Weighted clusters for the spin-1/2 Heisenberg model in a field on the hyperoctagon lattice, h = 2

Spins 1/2 sit on the infinite hyperoctagon lattice (the cubic three-coordinated net (10,3)-a). Its 3D cell has four sites (A1 to A4), and A3(0,1,0) is A3 shifted by (0,1,0) cells. Each cell's six bonds are equivalent, with J = 1: A1–A2, A1–A3(0,1,0), A1–A4(0,0,−1), A2–A3, A2–A4, A3–A4(1,0,0).
H = Σ J Sᵢ·Sⱼ − h Σ Sᶻᵢ counts each bond once, with h = 2 and ħ = 1. Bound the ground-state energy per site, e.

Bounds are rounded outwards (lower ones down, upper ones up), and a tiny safety margin can shift even round values. Unless stated otherwise, gaps and percentages come from the printed numbers.

Let c be the mean of ⟨S·S⟩ over the bonds and m that of ⟨Sᶻ⟩ over the sites. Then e = 1.5 c − 2m. Let each bond take the field (2/3)|J| from each end. One bond splits by its total Sᶻ, with levels −0.75, 0.25, −5/12, 11/12. Term by term, e ≥ −(3/2) × 0.75 = −1.1250.

Any state bounds e from above. These repeat a unit along the given cell vectors, perhaps with commuting or disjoint gates on top, so that interval arithmetic can evaluate them on the infinite lattice.
optimized unit | repeated by | e ≤
eight unentangled spins | (1,1,0) (1,0,1) (0,1,1) | −0.7083
eight spins with 12 commuting gates exp(−iθSᶻSᶻ), one a bond, in local axes | (1,1,0) (1,0,1) (0,1,1) | −0.7544
one 16-site cluster | (1,1,2) (1,−1,0) (0,1,−1) | −0.7494
one 16-site cluster joined by one 4-site and four 3-site gates | (1,1,2) (1,−1,0) (0,1,−1) | −0.7679

For Anderson's cluster bound, spread one cell's total couplings, 6 for c and −8 for m, over the matching terms in a cluster, to make an operator W. Averaged over its symmetry copies, ⟨W⟩ = 4e in the ground state, so e ≥ λ/4 for its lowest eigenvalue λ. The weights can be tuned, and other terms added with weights that cancel over equivalent places, since neither changes that average. These are six of 28 clusters tried with tuned weights, each the best trade-off of bound and simplicity in its size range, except V, picked as a weaker contrast:
I, A1 with two of its three neighbours and two further sites: A1, A3(0,1,0), A4(0,0,−1), A2(0,1,0), A2(0,0,−1)
II, a bond with its four neighbours: A1, A2, A3, A4, A3(0,1,0), A4(0,0,−1)
III, A1 with its three neighbours and four further sites: A1, A2, A3(0,1,0), A4(0,0,−1), A2(0,1,0), A2(0,0,−1), A3(−1,0,−1), A4(1,1,0)
IV, A1 with its three neighbours and eight further sites: A1, A2, A3(0,1,0), A4(0,0,−1), A2(0,1,0), A2(0,0,−1), A3(−1,0,−1), A4(1,1,0), A3, A4, A3(−1,0,0), A4(1,0,0)
V, a decagon with two of its ten neighbours: A1, A2, A3, A4(1,0,0), A2(1,0,0), A1(1,0,0), A4(1,0,−1), A3(0,0,−1), A2(0,0,−1), A4(0,0,−1), A4, A2(1,0,−1)
VI, a bond with its four neighbours and eight further sites: A1, A2, A3, A4, A3(0,1,0), A4(0,0,−1), A3(−1,0,0), A4(1,0,0), A3(−1,0,−1), A4(1,1,0), A1(0,−1,0), A1(0,0,1), A2(0,1,0), A2(0,0,−1)

The table has certified lower bounds on e, with the number of free weights in brackets. The gap is from a row's best bound to the best trial state's energy, relative to that energy's magnitude, 0.7679.
cluster | sites | bonds | equal weights | tuned weights | added pair terms | added three-site terms | gap | seconds
I | 5 | 4 | −0.9230 | −0.8632 (3) | −0.8629 (7) | −0.8629 (15) | 12% | 0.1
II | 6 | 5 | −0.9759 | −0.8211 (2) | −0.8092 (6) | −0.8089 (11) | 5.3% | 0.4
III | 8 | 7 | −0.9945 | −0.8121 (7) | −0.7974 (25) | −0.7926 (82) | 3.2% | 0.8
IV | 12 | 11 | −0.9537 | −0.8002 (11) | −0.7893 (61) | not run | 2.8% | 7
V | 12 | 12 | −0.8838 | −0.8216 (6) | −0.8037 (24) | −0.7969 (82) | 3.8% | 26
VI | 14 | 13 | −0.9837 | −0.7952 (6) | −0.7861 (36) | not run | 2.4% | 14
On VI, tuned weights close 87% of the gap from −0.9837 and added pair terms 4.2%. The 8 sites of III beat the 12 of V by 0.0043.

Number the sites of IV from 1 to 12. Each row's terms share its weight evenly.
for | terms | equal weight | mean in a ground state of that W | tuned weight
c | 1–2 | 6/11 | −0.186 | 1.29
c | 1–3, 1–4 | 12/11 | −0.332 | 2.18
c | 2–9, 2–10 | 12/11 | −0.444 | 1.1
c | 3–5, 4–6 | 12/11 | −0.439 | 0.59
c | 3–8, 4–7 | 12/11 | −0.439 | 0.59
c | 9–12, 10–11 | 12/11 | 0.083 | 0.25
m | 1 | −2/3 | 0.361 | −2.48
m | 2 | −2/3 | −0.065 | −1.66
m | 3, 4 | −4/3 | −0.242 | −2.25
m | 5, 6 | −4/3 | 0.401 | −0.33
m | 7, 8 | −4/3 | 0.401 | −0.32
m | 9, 10 | −4/3 | 0.313 | −0.83
m | 11, 12 | −4/3 | 0.478 | −0.13
Equal weights let m be −0.242 on site 3 but 0.478 on the equivalent site 11. Tuning gives these two terms the weights −1.1 and −0.065, and both means become 0.235 in a mixture of the tuned W's lowest states. For total Sᶻ = 1, 2, 3, 4, 5, W's lowest levels are −3.1561, −3.1996, −3.2010, −3.1623, −3.0590, and no other sector goes below the least of them. With these rounded weights, interval Cholesky factorization proves W ≥ −3.2011, so e ≥ −0.8003. The table's −0.8002 comes from a separate certificate, with the weights tuned to seven decimals.

That optimum still tells apart operators that the lattice makes equivalent. Added terms equalize the sets (a) and (b) in turn, each the best of up to four tried, using 14 of the 50 further free weights.
set | added terms | mean just before its turn | weight
(a) | SˣSˣ + SʸSʸ on 1–5, 1–6 | 0.151 | −0.223
(a) | SˣSˣ + SʸSʸ on 1–7, 1–8 | 0.151 | −0.223
(a) | SˣSˣ + SʸSʸ on 1–9, 1–10 | 0.154 | −0.105
(a) | SˣSˣ + SʸSʸ on 2–3, 2–4 | 0.162 | −0.117
(a) | SˣSˣ + SʸSʸ on 2–11, 2–12 | 0.151 | −0.221
(a) | SˣSˣ + SʸSʸ on 3–4 | 0.171 | 0.074
(a) | SˣSˣ + SʸSʸ on 5–8, 6–7 | 0.247 | 0.489
(a) | SˣSˣ + SʸSʸ on 9–10 | 0.213 | 0.326
(b) | Sᶻ₁Sᶻ₅, Sᶻ₁Sᶻ₆ | 0.050 | 0.068
(b) | Sᶻ₁Sᶻ₇, Sᶻ₁Sᶻ₈ | 0.050 | 0.069
(b) | Sᶻ₁Sᶻ₉, Sᶻ₁Sᶻ₁₀ | 0.050 | 0.062
(b) | Sᶻ₂Sᶻ₃, Sᶻ₂Sᶻ₄ | 0.047 | −0.228
(b) | Sᶻ₂Sᶻ₁₁, Sᶻ₂Sᶻ₁₂ | 0.050 | −0.041
(b) | Sᶻ₃Sᶻ₄ | 0.050 | −0.053
(b) | Sᶻ₅Sᶻ₈, Sᶻ₆Sᶻ₇ | 0.065 | 0.056
(b) | Sᶻ₉Sᶻ₁₀ | 0.071 | 0.067
The 13 earlier weights are now 1.277, 2.134, 1.129, 0.714, 0.714, 0.032, −2.576, −1.677, −2.324, −0.386, −0.386, −0.628, −0.023. With this rounding, W ≥ −3.1641, so e ≥ −0.7911, a gain of 0.0092. With unrounded weights, the two steps bring 96% and 4% of the gain. The table's −0.7893 comes from a separate certificate, with all 61 free weights tuned to seven decimals.

The best lower bound is the table's entry for VI with added pair terms, whose certificate isn't printed. So −0.7861 ≤ e ≤ −0.7679, which is 0.0596 to 0.0778 below the unentangled state's −0.7083. Diagonalizing 16 sites with periods (1,2,1) (1,0,1) (1,0,−1) gives an uncertified −0.7864, which the lower bound rules out for the infinite lattice.
uncertified mean | optimum of cluster VI | best trial state | difference × coefficient in e
c | −0.2046 | −0.1788 | 0.0387
m | 0.2395 | 0.2499 | −0.0208
The last column adds up to 0.0179, which differs from cluster VI's gap of 0.0182 owing to rounding.

Retuning cluster IV, without added terms, at other values of h gives these bounds, beside its uncertified means:
h | e ≥ | c | m
0.5 | −0.5934 | −0.38 | 0.05
1 | −0.6333 | −0.35 | 0.11
1.5 | −0.7022 | −0.30 | 0.17
2.5 | −0.9365 | −0.08 | 0.33
3 | −1.1251 | 0.17 | 0.46
4 | −1.6251 | 0.25 | 0.50
Used as a trial state at another h, the original ground state has energy e + (−m)(h − 2), which can't be below that row's bound. Since e ≤ −0.7679, h = 2.5 gives m ≤ (−0.9365 + 0.7679)/(−0.5) ≤ 0.338 and h = 1 gives m ≥ (−0.6333 + 0.7679)/1 ≥ 0.134.